Testing ten moments of four fermion modes

The c are fermion operators, and n = c†c. Does any state have these means?
  (a) ⟨n₁n₂⟩ = 0.16, ⟨n₁n₃⟩ = 0.1, ⟨n₁n₄⟩ = 0.74, ⟨n₂n₄⟩ = 0.44, ⟨n₁c†₂c₃⟩ = 0, ⟨n₁c†₂c₄⟩ = 0.32, ⟨n₁c†₃c₄⟩ = 0.2, ⟨n₂c†₁c₄⟩ = 0.02, ⟨n₄c†₁c₂⟩ = 0.16, ⟨c†₁c†₃c₄c₂⟩ = 0
  (b) ⟨n₁n₂⟩ = 0.18, ⟨n₁n₃⟩ = 0.02, ⟨n₁n₄⟩ = 0.28, ⟨n₂n₄⟩ = 0.32, ⟨n₁c†₂c₃⟩ = −0.06, ⟨n₁c†₂c₄⟩ = −0.08, ⟨n₁c†₃c₄⟩ = −0.04, ⟨n₂c†₁c₄⟩ = −0.16, ⟨n₄c†₁c₂⟩ = −0.16, ⟨c†₁c†₃c₄c₂⟩ = 0.08
  (c) ⟨n₁n₂⟩ = 0.1, ⟨n₁n₃⟩ = 0.1, ⟨n₁n₄⟩ = 0.4, ⟨n₂n₄⟩ = 0.4, ⟨n₁c†₂c₃⟩ = 0, ⟨n₁c†₂c₄⟩ = 0, ⟨n₁c†₃c₄⟩ = 0.2, ⟨n₂c†₁c₄⟩ = −0.1, ⟨n₄c†₁c₂⟩ = −0.4, ⟨c†₁c†₃c₄c₂⟩ = −0.2
  (d) ⟨n₁n₂⟩ = 0.05, ⟨n₁n₃⟩ = 0.15, ⟨n₁n₄⟩ = 1, ⟨n₂n₄⟩ = 0.05, ⟨n₁c†₂c₃⟩ = −0.05, ⟨n₁c†₂c₄⟩ = 0.2, ⟨n₁c†₃c₄⟩ = −0.2, ⟨n₂c†₁c₄⟩ = −0.05, ⟨n₄c†₁c₂⟩ = −0.2, ⟨c†₁c†₃c₄c₂⟩ = 0.05

(a) For A = x₁·c₂c₁ + x₂·c₃c₁ + x₃·c₄c₁ + x₄·c₄c₂ with real x, every state has ⟨A†A⟩ = xᵀMx ≥ 0 (the D condition). Here Mᵢⱼ is the real part of ⟨Oᵢ†Oⱼ⟩, for the operators O in A. The given means are real, so the adjoint of each operator has the same mean:
  M₁₁ = ⟨n₁n₂⟩; M₁₂ = ⟨n₁c†₂c₃⟩; M₁₃ = ⟨n₁c†₂c₄⟩; M₁₄ = −⟨n₂c†₁c₄⟩
  M₂₂ = ⟨n₁n₃⟩; M₂₃ = ⟨n₁c†₃c₄⟩; M₂₄ = ⟨c†₁c†₃c₄c₂⟩
  M₃₃ = ⟨n₁n₄⟩; M₃₄ = ⟨n₄c†₁c₂⟩
  M₄₄ = ⟨n₂n₄⟩
With the given numbers, M = [[0.16, 0, 0.32, −0.02], [0, 0.1, 0.2, 0], [0.32, 0.2, 0.74, 0.16], [−0.02, 0, 0.16, 0.44]]. No principal 2 × 2 minor is negative. Completing squares,
  50xᵀMx = 5(x₂ + 2x₃)² + (1/8)(8x₁ + 16x₃ − x₄)² + (1/56)(16x₃ + 35x₄)² − (137/7)x₃².

The squared forms are independent, so a negative coefficient makes xᵀMx negative for some x, and no state has these means. For example, A = c₂c₁ + c₃c₁ − c₄c₁ demands ⟨n₁n₂⟩ + ⟨n₁n₃⟩ + ⟨n₁n₄⟩ + 2⟨n₁c†₂c₃⟩ − 2⟨n₁c†₂c₄⟩ − 2⟨n₁c†₃c₄⟩ ≥ 0, but 0.16 + 0.1 + 0.74 − 2·0.32 − 2·0.2 = −0.04.

(b) With the given numbers, M = [[0.18, −0.06, −0.08, 0.16], [−0.06, 0.02, −0.04, 0.08], [−0.08, −0.04, 0.28, −0.16], [0.16, 0.08, −0.16, 0.32]]. Completing squares,
  50xᵀMx = (−3x₁ + x₂ − 2x₃ + 4x₄)² + 10(−x₁ + x₃)² − 10(x₁ − 2x₄)² + 40x₄².

No state has these means: A = c₂c₁ + 2c₃c₁ − c₄c₂ demands ⟨n₁n₂⟩ + 4⟨n₁n₃⟩ + ⟨n₂n₄⟩ + 4⟨n₁c†₂c₃⟩ + 2⟨n₂c†₁c₄⟩ − 4⟨c†₁c†₃c₄c₂⟩ ≥ 0, but 0.18 + 4·0.02 + 0.32 + 4·(−0.06) + 2·(−0.16) − 4·0.08 = −0.3.

(c) With the given numbers, M = [[0.1, 0, 0, 0.1], [0, 0.1, 0.2, −0.2], [0, 0.2, 0.4, −0.4], [0.1, −0.2, −0.4, 0.4]]. Completing squares,
  10xᵀMx = (x₁ + x₄)² + (x₂ + 2x₃ − 2x₄)² − x₄².

No state has these means: A = c₂c₁ − c₄c₁ − c₄c₂ demands ⟨n₁n₂⟩ + ⟨n₁n₄⟩ + ⟨n₂n₄⟩ − 2⟨n₁c†₂c₄⟩ + 2⟨n₂c†₁c₄⟩ + 2⟨n₄c†₁c₂⟩ ≥ 0, but 0.1 + 0.4 + 0.4 + 2·(−0.1) + 2·(−0.4) = −0.1.

(d) With the given numbers, M = [[0.05, −0.05, 0.2, 0.05], [−0.05, 0.15, −0.2, 0.05], [0.2, −0.2, 1, −0.2], [0.05, 0.05, −0.2, 0.05]]. Completing squares,
  20xᵀMx = (x₁ − x₂ + 4x₃ + x₄)² + 2(x₂ + x₄)² + 4(x₃ − 2x₄)² − 18x₄².

No state has these means: A = 2c₂c₁ − c₄c₁ − 2c₄c₂ demands 4⟨n₁n₂⟩ + ⟨n₁n₄⟩ + 4⟨n₂n₄⟩ − 4⟨n₁c†₂c₄⟩ + 8⟨n₂c†₁c₄⟩ + 4⟨n₄c†₁c₂⟩ ≥ 0, but 4·0.05 + 1 + 4·0.05 − 4·0.2 + 8·(−0.05) + 4·(−0.2) = −0.6.